Saturation field of competing exchange on a modulated face-centred cubic lattice, J = (0.4, −1, 0.5)

Spins 1/2 sit on an infinite face-centred cubic lattice with a periodic pattern of couplings. Its 3D cell has two sites (A1, A2), and A2(−1,0,0) is A2 shifted by (−1,0,0) cells. Each cell's twelve bonds form three symmetry classes:
class 1, J₁ = 0.4: A1–A2, A1–A2(−1,0,0), A1–A2(0,−1,0), A1–A2(−1,−1,0) (making sheets)
class 2, J₂ = −1: A1–A2(0,0,−1), A1–A2(−1,0,−1), A1–A2(0,−1,−1), A1–A2(−1,−1,−1) (making sheets)
class 3, J₃ = 0.5: A1–A1(1,0,0), A1–A1(0,1,0), A2–A2(1,0,0), A2–A2(0,1,0) (making sheets)
H = Σ J Sᵢ·Sⱼ − h Σ Sᶻᵢ counts each bond once, with ħ = 1. Bound h*, the least h at which the fully polarized state is a ground state.

Bounds are rounded outwards (lower ones down, upper ones up), and a tiny safety margin can shift even round values. Gaps come from the printed bounds.

Let p₁, p₂, p₃ average the singlet projector Π = 1/4 − S·S by class, and n average ν = 1/2 − Sᶻ. A cell's energy exceeds the polarized state's by −1.6 p₁ + 4p₂ − 2p₃ + 2hn. Since 0 ≤ Πᵢⱼ ≤ νᵢ + νⱼ, and the antiferromagnetic couplings sum to 3.6 at A1, h* ≤ 3.6.

Give a magnon, or one flipped spin, the amplitudes u = 1, −1 on A1, A2, changing sign with each step along the third axis. A bond's Π is then (Δu)²/2, and by class Σ(Δu)² is 4 × 2² = 16, 0 and 0. So h* ≥ (0.4 × 16)/(2 × 2) = 8/5 = 1.6.

A search for compact bound states of two, three or four magnons found none that beats one magnon.

Spread the coefficients of −1.6 p₁ + 4p₂ − 2p₃ + 2hn over a cluster to make an operator W, perhaps with added terms whose weights cancel over equivalent places. If W ≥ 0, then summing its symmetry copies shows that no state lies below the polarized one, so h* ≤ h. Here are two of 24 clusters tried with tuned weights, each the best trade-off of bound and simplicity in its size range:
I, a tetrahedron with one of its 24 neighbours: A1, A2, A1(1,0,0), A2(0,−1,0), A2(0,−1,−1)
II, a tetrahedron with four of its 24 neighbours: A1, A2, A1(1,0,0), A2(0,−1,0), A2(0,−1,−1), A1(0,−1,0), A1(1,−1,0), A2(0,0,−1)
The table has the best h at which a search by Newton's method certified each, to 0.001, with the number of free weights in brackets.
cluster | sites | equal weights | tuned weights | added pair terms | added three-site terms | gap relative to 1.600 | seconds
I | 5 | 3.501 | 1.801 (5) | 1.801 (9) | 1.801 (16) | 13% | 0.5
II | 8 | 3.318 | 1.601 (13) | 1.601 (33) | 1.601 (96) | 0.063% | 1

At h = 1.81, number the sites of I from 1 to 5 and share out these weights evenly:
Π, class 1, total −1.6: −0.8 over 1–2, 2–3; −0.8 over 1–4, 3–4
Π, class 2, total 4: 4 over 1–5, 3–5
Π, class 3, total −2: −1.5 over 1–3; −0.5 over 2–4
ν, total 3.62: 1.81 over 1, 3; 0.91 over 2; 0.9 over 4; 0 over 5
With 1 to 5 flipped spins, W's lowest levels are 0.0049, 0.0050, 0.41, 1.8, 3.6. Interval Cholesky factorization proves W ≥ 0.0048 outside the polarized state, where it vanishes, so h* ≤ 1.81. The table's 1.801 comes from a separate certificate at that h, with the weights tuned to seven decimals.

The best upper bound is the table's entry for II with tuned weights, whose certificate isn't printed. So 1.600 ≤ h* ≤ 1.601. The two sides are only 0.001 apart.